Bose–Hubbard model on the simple orthorhombic lattice at fixed chemical potential: moment bootstrap

Each site of the infinite simple orthorhombic lattice holds any number of bosons, n = b†b. A site has 2 a-axis bonds, 2 b-axis bonds and 2 c-axis bonds.
H = −Σ_a-axis (b_i†b_j + h.c.) − 2 Σ_b-axis (b_i†b_j + h.c.) − ½ Σ_c-axis (b_i†b_j + h.c.) + 3 Σ n_i(n_i − 1) − 3 Σ n_i.
Bound e, the lowest energy per site over all particle numbers.

Bounds and proved ranges are rounded outwards (lower ends down, upper ends up). Gaps come from the rounded bounds.

For a first lower bound, dropping (b_i − b_j)†(b_i − b_j) ≥ 0 from every bond leaves 3n(n − 1) − 10n on each site. For n = 0, 1, 2, … this convex function starts 0, −10, −14, −12, −4, so e ≥ −14.

Trial states give the upper bounds −10.126 from a mean-field product with ⟨n⟩ = 1.93 and |⟨b⟩| = 1.33; −10.197 from a product of clusters of 4 sites.

The bootstrap works with the moments of a large periodic lattice's ground state, which stays a ground state when averaged over the space group, complex conjugation and the global phase. Let 1 be a neighbour of site 0 across an a-axis bond, 2 be a neighbour across a b-axis bond and 3 be a neighbour across a c-axis bond, and average over the choices. Then
e = −3⟨n⟩ + 3⟨b†²b²⟩ − 2⟨b₀†b₁⟩ − 4⟨b₀†b₂⟩ − ⟨b₀†b₃⟩.
Minimizing this under constraints that the ground state obeys gives a lower bound. For any operators O, the matrix ⟨O†O′⟩ is positive (positivity), and ⟨[H, O]⟩ = 0 (stationarity). As no O can lower the energy, the matrix G(O, O′) = ½⟨O†[H, O′] + O′†[H, O]⟩ is positive too (stability). For example,
G(b, b) = 3⟨n⟩ − 6⟨b†²b²⟩ + 2⟨b₀†b₁⟩ + 4⟨b₀†b₂⟩ + ⟨b₀†b₃⟩
G(b†, b†) = −3 + 9⟨n⟩ + 6⟨b†²b²⟩ − 2⟨b₀†b₁⟩ − 4⟨b₀†b₂⟩ − ⟨b₀†b₃⟩
G(n, n) = 2⟨b₀†b₁⟩ + 4⟨b₀†b₂⟩ + ⟨b₀†b₃⟩
G(b², b²) = −12⟨b†³b³⟩ + 4⟨b₀†²b₀b₁⟩ + 8⟨b₀†²b₀b₂⟩ + 2⟨b₀†²b₀b₃⟩
G(b†b², b†b²) = −3⟨b†²b²⟩ − 15⟨b†³b³⟩ − 6⟨b†⁴b⁴⟩ + 4⟨b₀†²b₀b₁⟩ + 8⟨b₀†²b₀b₂⟩ + 2⟨b₀†²b₀b₃⟩ + 2⟨b₀†³b₀²b₁⟩ + 4⟨b₀†³b₀²b₂⟩ + ⟨b₀†³b₀²b₃⟩
G(b†², b†²) = 72⟨n⟩ + 72⟨b†²b²⟩ + 12⟨b†³b³⟩ − 8⟨b₀†b₁⟩ − 16⟨b₀†b₂⟩ − 4⟨b₀†b₃⟩ − 4⟨b₀†²b₀b₁⟩ − 8⟨b₀†²b₀b₂⟩ − 2⟨b₀†²b₀b₃⟩
G(b, b†b²) = −3⟨b†²b²⟩ − 6⟨b†³b³⟩ + 2⟨b₀†²b₀b₁⟩ + 4⟨b₀†²b₀b₂⟩ + ⟨b₀†²b₀b₃⟩

The first rung is positivity for the operators 1, b₀², b₀³, and b, b† and n on site 0 and its 6 neighbours. Later rungs add stationarity and stability, which grow with the moments in use, and these groups of operators with their adjoints (not counting any that the first rung has):
hops (12 operators): b_i†b_j, n_j on bonds at site 0
far (36 operators): b within two steps
cubics (62 operators): b_i, n_i b_i, n_i b_j, b_i†b_j² on the hops' bonds
pairs (25 operators): b_i², b_i b_j there
quartics (37 operators): b_i†²b_i², b_i†²b_i b_j, n_i n_j there
integers: ⟨O†(n₀ − m)(n₀ − m − 1)O′⟩ is positive, for m = 0…3 and O of degree 2 or less
Each dual certificate is checked in interval arithmetic. Its residual is controlled by a priori bounds ⟨b†ᵏbᵏ⟩ ≤ 2.7, 4.5, 6.6, 12, … for k = 1, 2, …, which follow from G(bᵏ, bᵏ) ≥ 0.

Each row keeps the earlier constraints. Where there was a choice, the first column shows the gap that each candidate would leave, and the best was taken. Gaps to −10.197 are relative to the size of the best trial state's hopping energy, which is 12.5.
gap if added | added | moments | largest matrix | e ≥ | gap | seconds (other candidates excluded)
– | first rung | 21 | 8 | −14.084 | 31% | 0.02
– | stationarity and stability | 40 | 8 | −14.084 | 31% | 0.02
hops 5.7%, far 31%, cubics 11%, pairs 31%, quartics 24%, integers 30% | hops | 244 | 20 | −10.911 | 5.7% | 0.1
far 5.7%, cubics 3.6%, pairs 4.6%, quartics 3.4%, integers 5.7% | quartics | 563 | 57 | −10.623 | 3.4% | 0.5
far 3.3%, cubics 3.0%, pairs 3.4%, integers 3.2% | cubics | 1618 | 57 | −10.566 | 3.0% | 6
far 2.0%, pairs 2.9%, integers 3.0% | far | 2277 | 57 | −10.444 | 2.0% | 16
pairs 2.0%, integers 2.0% | pairs | 2277 | 57 | −10.442 | 2.0% | 16
– | integers | 2277 | 57 | −10.442 | 2.0% | 14
The last rung has 199 stationarity equations. Its gap is 4.8% without stability, 3.6%* without quartics, 3.2% without cubics, 3.1% without hops, 2.9% without far and still 2.0% without any one of stationarity, pairs or integers. An asterisk means that the solver stalled short of the optimum, and the entry is the best that was certified with those constraints or some of them.

Some optimal moments of the first and last rungs follow. They are uncertified, and quantities at an optimum use their unrounded values. Extremizing a moment on the last rung, with the energy held below the best trial state's, proves a range for it. A dash marks a first-rung moment that isn't in e, or a range that wasn't calculated.
moment | first rung | last rung | proved range
⟨n⟩ | 2.17 | 1.94 | 1.86 to 2.01
⟨b†²b²⟩ | 2.53 | 2.68 | 2.45 to 2.88
⟨b₀†b₁⟩ | 2.17 | 1.80 | 1.61 to 1.86
⟨b₀†b₂⟩ | 2.167 | 1.821 | –
⟨b₀†b₃⟩ | 2.167 | 1.777 | –
⟨n₀n₁⟩ | – | 3.682 | –
⟨b†³b³⟩ | – | 2.530 | –
At the last optimum, G(b, b†b²)² ≤ G(b, b) G(b†b², b†b²) reads 2.61² ≤ 2.39 × 8.63. The bounds leave open whether the density is exactly 2. In all, −10.442 ≤ e ≤ −10.197. Fitted to the last rung's moments, the operator A ≈ b₀ + 0.35n₀b₀ − 0.16 Σ_a-axis b_j − 0.46 Σ_b-axis b_j − 0.13 Σ_c-axis b_j + 0.014n₀ Σ_a-axis b_j + 0.031n₀ Σ_b-axis b_j + 0.0056n₀ Σ_c-axis b_j + 0.0053 Σ_a-axis n_j b_j − 0.056 Σ_b-axis n_j b_j − 0.028 Σ_c-axis n_j b_j has ⟨A†A⟩ = 0.0034 before rounding, against 1.9 for its first term alone, so its square is a nearly tight constraint.

With stationarity, stability, hops, quartics and cubics added, at other chemical potentials:
coefficient of Σ n | e ≥ | trial state's e | ⟨n⟩
0 | −5.49 | −5.18 | 1.25 to 1.52
−3/2 | −7.83 | −7.48 | 1.52 to 1.78
−9/2 | −13.70 | −13.29 | 2.05 to 2.30
−6 | −17.21 | −16.77 | 2.31 to 2.56